Ground-state energy in 10 dimensions of jellium with the Riesz repulsion 1/r²

Identical classical particles lie in 10 dimensions at mean density 1, with the pair energy v(r) = 1/r². A uniform neutralizing background removes the k = 0 Fourier component. Bound e₀, the infimum of the energy per particle e over all periodic configurations, with any cell and any number of particles in it.

Bounds are rounded outwards (lower ones down, upper ones up). Gaps come from the printed bounds.

The potential is a mixture of Gaussians, v = ∫ exp(−τr²) dμ with dμ = dτ. Each is positive and has a positive transform, so it contributes at least the larger of 0 and [(π/τ)⁵ − 1]/2, before the background is subtracted. So split v at τ = π into the narrow part s = exp(−πr²)/r² and the wide part w, with ŵ(k) = ∫₀^π (π/τ)⁵ exp(−π²k²/τ) dμ. Poisson summation gives
e = b + ½ Σ n s(r) + ½ Σ m ŵ(k),
where n is the mean number of partners at distance r, m ≥ 0 is the Bragg intensity at |k| > 0 (1 for each reciprocal vector of a lattice), and transforms use exp(−2πik·x). Both sums are nonnegative, as in Onsager's argument, so e₀ ≥ b = [−ŝ(0) − w(0)]/2 ≈ (−0.7854 − 3.14159)/2, which rounds down to −1.96350.

Crystals, with both sums taken over all shells and their tails bounded:
crystal | first two r (n) | ½ Σ n s | first two k (m) | ½ Σ m ŵ | e, at most
D₁₀⁺ | 1.414 (180), 1.581 (512) | 0.1257 | 1.414 (180), 1.581 (512) | 0.2007 | −1.6371
D₁₀* | 1.072 (20), 1.516 (180) | 0.2891 | 1.32 (180), 1.866 (3380) | 0.4004 | −1.2740
A₁₀* | 1.075 (22), 1.442 (110) | 0.31588 | 1.254 (110), 1.774 (1980) | 0.49635 | −1.1512
D₁₀ | 1.32 (180), 1.866 (3380) | 0.22645 | 1.072 (20), 1.516 (180) | 0.64952 | −1.0875
A₁₀ | 1.254 (110), 1.774 (1980) | 0.2656 | 1.075 (22), 1.442 (110) | 0.7055 | −0.9924
ℤ¹⁰ | 1 (20), 1.414 (180) | 0.53070 | 1 (20), 1.414 (180) | 1.35013 | −0.0826

The sums can't both be small. For any radial Schwartz function g, Σ n g(r) − Σ m ĝ(k) = ĝ(0) − g(0), so g ≤ s and ĝ ≥ −ŵ give Cohn and Kumar's bound e₀ ≥ b + [ĝ(0) − g(0)]/2. One shell, the same in r and k, satisfies this identity for every cubic in x = πr² times e⁻ˣ if 2x² − 21x + 42 = 0 and n = m = eˣ/((2/5)x − 1). The larger root is x = 7.812, so r = 1.5769 and n = 1162. A cubic can thus gain at most (1162/2)(0.0001629 + 0.0002435), which rounds up to 0.237. With x = πr² and y = πk², the transform takes x, x², x³ times e⁻ˣ to 5 − y, 30 − 12y + y², 210 − 126y + 21y² − y³ times e⁻ʸ. So
g = (−0.373 − 0.00582x + 0.0444x² − 0.00397x³) e⁻ˣ has
ĝ = (0.0962 − 0.02676y − 0.03897y² + 0.00397y³) e⁻ʸ.
Interval arithmetic proves both inequalities for this pair, which gains 0.2346: e₀ ≥ −1.729.

Optimized polynomials, verified in the same way. Gaps are relative to the correlation energy, 1.637, by which the upper bound undercuts the 0 of uncorrelated particles. The shells (uncertified) are the first with a weight over 0.001 in the relaxed optimum, the cheapest n, m ≥ 0 that obey Poisson's formula to that degree. No configuration need have them.
degree | r (n) | k (m) | lower bound | gap | seconds
3 | 1.577 (1162) | 1.577 (1162) | −1.7274 | 5.5% | 0.08
7 | 1.521 (723), 2.152 (1.64×10⁴) | 1.521 (723), 2.152 (1.64×10⁴) | −1.6845 | 2.9% | 0.1
11 | 1.509 (649), 2.086 (10338) | 1.509 (649), 2.086 (10338) | −1.6753 | 2.3% | 0.1
19 | 1.505 (626), 2.062 (8640) | 1.505 (626), 2.062 (8640) | −1.6724 | 2.2% | 0.2
31 | 1.504 (624), 2.06 (8465) | 1.505 (624), 2.06 (8465) | −1.6722 | 2.1% | 0.3
So −1.6722 ≤ e₀ ≤ −1.6371.

On the D₁₀⁺ crystal, the slack n (s − g)/2 or m (ŵ + ĝ)/2 of the last g is shared as 27.9% at r = 1.414, 12.8% at r = 1.581, 2.0% at r = 2, 36.5% at k = 1.414, 15.2% at k = 1.581, 2.1% at k = 2 and 3.5% farther out.